Traces of powers of H for five Pauli strings on two qubits

Each site has a spin ½ with Pauli matrices X, Y, Z, and a string is a product of these. From symmetries and four moments of the spectrum, bound the lowest eigenvalue E₀ of
  (a) H = −4X₁ + 3X₁X₂ − 4Z₁X₂ − 4Z₁Z₂ + 4Y₁Z₂
  (b) H = X₁ + X₁X₂ + 3Z₁X₂ + 2Z₁Z₂ − 2Y₁Z₂
  (c) H = −4X₁ − X₁X₂ − 4Z₁X₂ + 2Z₁Z₂ − 4Y₁Z₂

Bounds are rounded outwards (lower ones down, upper ones up). Percentages come from the rounded numbers as printed.

(a) Let τ be the trace divided by 4, which picks out the constant term. Then τ(H) = 0 and τ(H²) = 16 + 9 + 16 + 16 + 16 = 73. The commuting pairs give
  2(−4X₁)(3X₁X₂) = −24X₂
  2(3X₁X₂)(−4Z₁Z₂) = 24Y₁Y₂
  2(3X₁X₂)(4Y₁Z₂) = 24Z₁Y₂
  2(−4Z₁X₂)(4Y₁Z₂) = 32X₁Y₂
so H² = 73 − 24X₂ + 24Y₁Y₂ + 24Z₁Y₂ + 32X₁Y₂. Pairing equal strings, τ(H³) = 0 and τ(H⁴) = 73² + 24² + 24² + 24² + 32² = 8081.

By Samuelson's inequality, a value taken by a fraction w of a list is within √(variance·(1/w − 1)) of its mean. With w = 1/4, E₀ ≥ −√(73·3) = −√219 ≥ −14.7987.

The same inequality holds for the spectrum of (H − 7/2)². For (H − a)², the mean is τ(H²) + a² and the variance is τ(H⁴) − τ(H²)² − 4aτ(H³) + 4a²τ(H²). Here the mean is 73 + 49/4 = 341/4 and the variance is 8081 − 5329 + 3577 = 6329. So (E₀ − 7/2)² ≤ 341/4 + √(6329·3) = 341/4 + √18987, and E₀ ≥ −11.4347.

The best mixed state proportional to (H − b)² has as its energy the lower root of τ(H²)x² − τ(H³)x − τ(H²)². From 73x² − 5329 = 0, E₀ ≤ −√73 ≤ −8.5440. To do better, take the state (unnormalized, with Z = 1 on ↑):
  (5 + 4i)|↑↑⟩ + (−1 + 3i)|↑↓⟩ + (4 − i)|↓↑⟩ − 7|↓↓⟩ on sites 1 and 2, with ⟨X₁⟩ = 46/117, ⟨X₁X₂⟩ = ⟨Y₁Z₂⟩ = −28/39, ⟨Z₁X₂⟩ = 70/117, ⟨Z₁Z₂⟩ = 7/13
This gives ⟨H⟩ = −4·(46/117) + 3·(−28/39) − 4·(70/117) − 4·(7/13) + 4·(−28/39) = −1304/117 ≤ −11.1452.

Hence −11.4347 ≤ E₀ ≤ −11.1452, a gap of 2.6% of the trial energy's depth below the spectrum's mean (at 0). Numerically (uncertified) E₀ ≈ −11.2009, so the lower bound has 81% of the slack.

(b) Here τ(H²) = 1 + 1 + 9 + 4 + 4 = 19. The commuting pairs give
  2(X₁)(X₁X₂) = 2X₂
  2(X₁X₂)(2Z₁Z₂) = −4Y₁Y₂
  2(X₁X₂)(−2Y₁Z₂) = −4Z₁Y₂
  2(3Z₁X₂)(−2Y₁Z₂) = 12X₁Y₂
so H² = 19 + 2X₂ − 4Y₁Y₂ − 4Z₁Y₂ + 12X₁Y₂. Pairing equal strings, τ(H³) = 0 and τ(H⁴) = 19² + 2² + 4² + 4² + 12² = 541.

With w = 1/4, E₀ ≥ −√(19·3) = −√57 ≥ −7.5499.

The same inequality holds for the spectrum of (H − 2)². Here the mean is 19 + 4 = 23 and the variance is 541 − 361 + 304 = 484. So (E₀ − 2)² ≤ 23 + √(484·3) = 23 + 22√3, and E₀ ≥ −5.817.

From 19x² − 361 = 0, E₀ ≤ −√19 ≤ −4.3588. To do better, take the state:
  −4i|↑↑⟩ + (−3 + 5i)|↑↓⟩ + 6|↓↑⟩ + (4 + i)|↓↓⟩ on sites 1 and 2, with ⟨X₁⟩ = −14/103, ⟨X₁X₂⟩ = −44/103, ⟨Y₁Z₂⟩ = 94/103, ⟨Z₁X₂⟩ = −88/103, ⟨Z₁Z₂⟩ = −37/103
This gives ⟨H⟩ = −14/103 − 44/103 + 3·(−88/103) + 2·(−37/103) − 2·(94/103) = −584/103 ≤ −5.6699.

Hence −5.817 ≤ E₀ ≤ −5.6699, a gap of 2.6% of the trial energy's depth below the spectrum's mean (at 0). Numerically E₀ ≈ −5.6935, so the lower bound has 84% of the slack.

(c) Here τ(H²) = 16 + 1 + 16 + 4 + 16 = 53. The commuting pairs give
  2(−4X₁)(−X₁X₂) = 8X₂
  2(−X₁X₂)(2Z₁Z₂) = 4Y₁Y₂
  2(−X₁X₂)(−4Y₁Z₂) = 8Z₁Y₂
  2(−4Z₁X₂)(−4Y₁Z₂) = −32X₁Y₂
so H² = 53 + 8X₂ + 4Y₁Y₂ + 8Z₁Y₂ − 32X₁Y₂. Pairing equal strings, τ(H³) = 0 and τ(H⁴) = 53² + 8² + 4² + 8² + 32² = 3977.

With w = 1/4, E₀ ≥ −√(53·3) = −√159 ≥ −12.6096.

The same inequality holds for the spectrum of (H − 5/2)². Here the mean is 53 + 25/4 = 237/4 and the variance is 3977 − 2809 + 1325 = 2493. So (E₀ − 5/2)² ≤ 237/4 + √(2493·3) = 237/4 + 3√831, and E₀ ≥ −9.572.

From 53x² − 2809 = 0, E₀ ≤ −√53 ≤ −7.2801. To do better, take the state:
  (5 + i)|↑↑⟩ + 6|↑↓⟩ + (2 + 5i)|↓↑⟩ + (2 − 4i)|↓↓⟩ on sites 1 and 2, with ⟨X₁⟩ = 18/37, ⟨X₁X₂⟩ = 12/37, ⟨Y₁Z₂⟩ = 94/111, ⟨Z₁X₂⟩ = 92/111, ⟨Z₁Z₂⟩ = −19/111
This gives ⟨H⟩ = −4·(18/37) − 12/37 − 4·(92/111) + 2·(−19/111) − 4·(94/111) = −1034/111 ≤ −9.3153.

Hence −9.572 ≤ E₀ ≤ −9.3153, a gap of 2.8% of the trial energy's depth below the spectrum's mean (at 0). Numerically E₀ ≈ −9.3368, so the lower bound has 92% of the slack.